Proving the ground-state spin of a dimer of face-sharing t₂g ions with three electrons as the crystal field varies

The cluster has six orbitals and three electrons, with model parameters in eV:
- ions A and B: orbitals a, e and e′ at ε = 0, with e and e′ raised by 0.5; U = 3, J = 0.7
Each atom has Σ εᵢnᵢ + U Σ nᵢ↑nᵢ↓, plus Kanamori's (U − 5J/2)nᵢnⱼ − 2J Sᵢ·Sⱼ + J(c†ᵢ↑c†ᵢ↓cⱼ↓cⱼ↑ + h.c.) for each pair of its orbitals. The hopping −t Σσ (c†ᵢσ cⱼσ + h.c.) has t = 0.6 for A(a)–B(a); t = −0.15 for A(e)–B(e) and A(e′)–B(e′).

Let H(λ) be this Hamiltonian with λ eV added to the levels of A(a) and B(a). E(S) is the finite model's lowest energy with three electrons and total spin S. Which spin is lowest at each point of 0 ≤ λ ≤ 1?

Lower bounds are rounded down, intervals where the spin is proved are rounded inwards, and those that contain a crossing outwards. Percentages come from the printed intervals.

Values on a grid prove nothing in between, but each E is a minimum of functions linear in λ, and so is concave. It therefore lies above the chord through any two lower bounds, between their points, and below the straight line ⟨H(λ)⟩ of any one trial state, whose slope is that state's occupation of the raised orbitals. The lower bounds below come from verified Cholesky factorizations (the numbers of multiplets are 70 for S = 1/2 and 20 for S = 3/2; 0.04 s in all), and the lines from the lowest state at each point, rounded upwards.

λ | E(1/2) ≥ | line above E(1/2) | E(3/2) ≥ | line above E(3/2)
0 | 0.9136 | 0.9137 + 1.9879λ | 1.1659 | 1.166 + 1.0001λ
0.256 | 1.4219 | 0.9142 + 1.9836λ | 1.4219 | 1.166 + 1.0001λ
0.5 | 1.9050 | 0.9183 + 1.9737λ | 1.6659 | 1.166 + 1.0001λ
1 | 2.2851 | 2.2824 + 0.0029λ | 2.1659 | 1.166 + 1.0001λ

The points were chosen one at a time, each near the middle of a long stretch that was still open. Using every interval's chords and the lines from its two ends, they decide this much:

point added | proved | share of the range left open
0 and 1 | S = 1/2 on (0, 0.25); S = 3/2 on (0.68, 1) | 43%
0.5 | S = 1/2 on (0, 0.2552); S = 3/2 on (0.2569, 1) | 0.17%
0.256 | S = 1/2 on (0, 0.25589); S = 3/2 on (0.25613, 1) | 0.024%

The doublet and the quartet cross somewhere in 0.25589 ≤ λ ≤ 0.25613. At λ = 0.256 their lines' slopes are 1.9836 and 1.0001, so raising λ favours the quartet.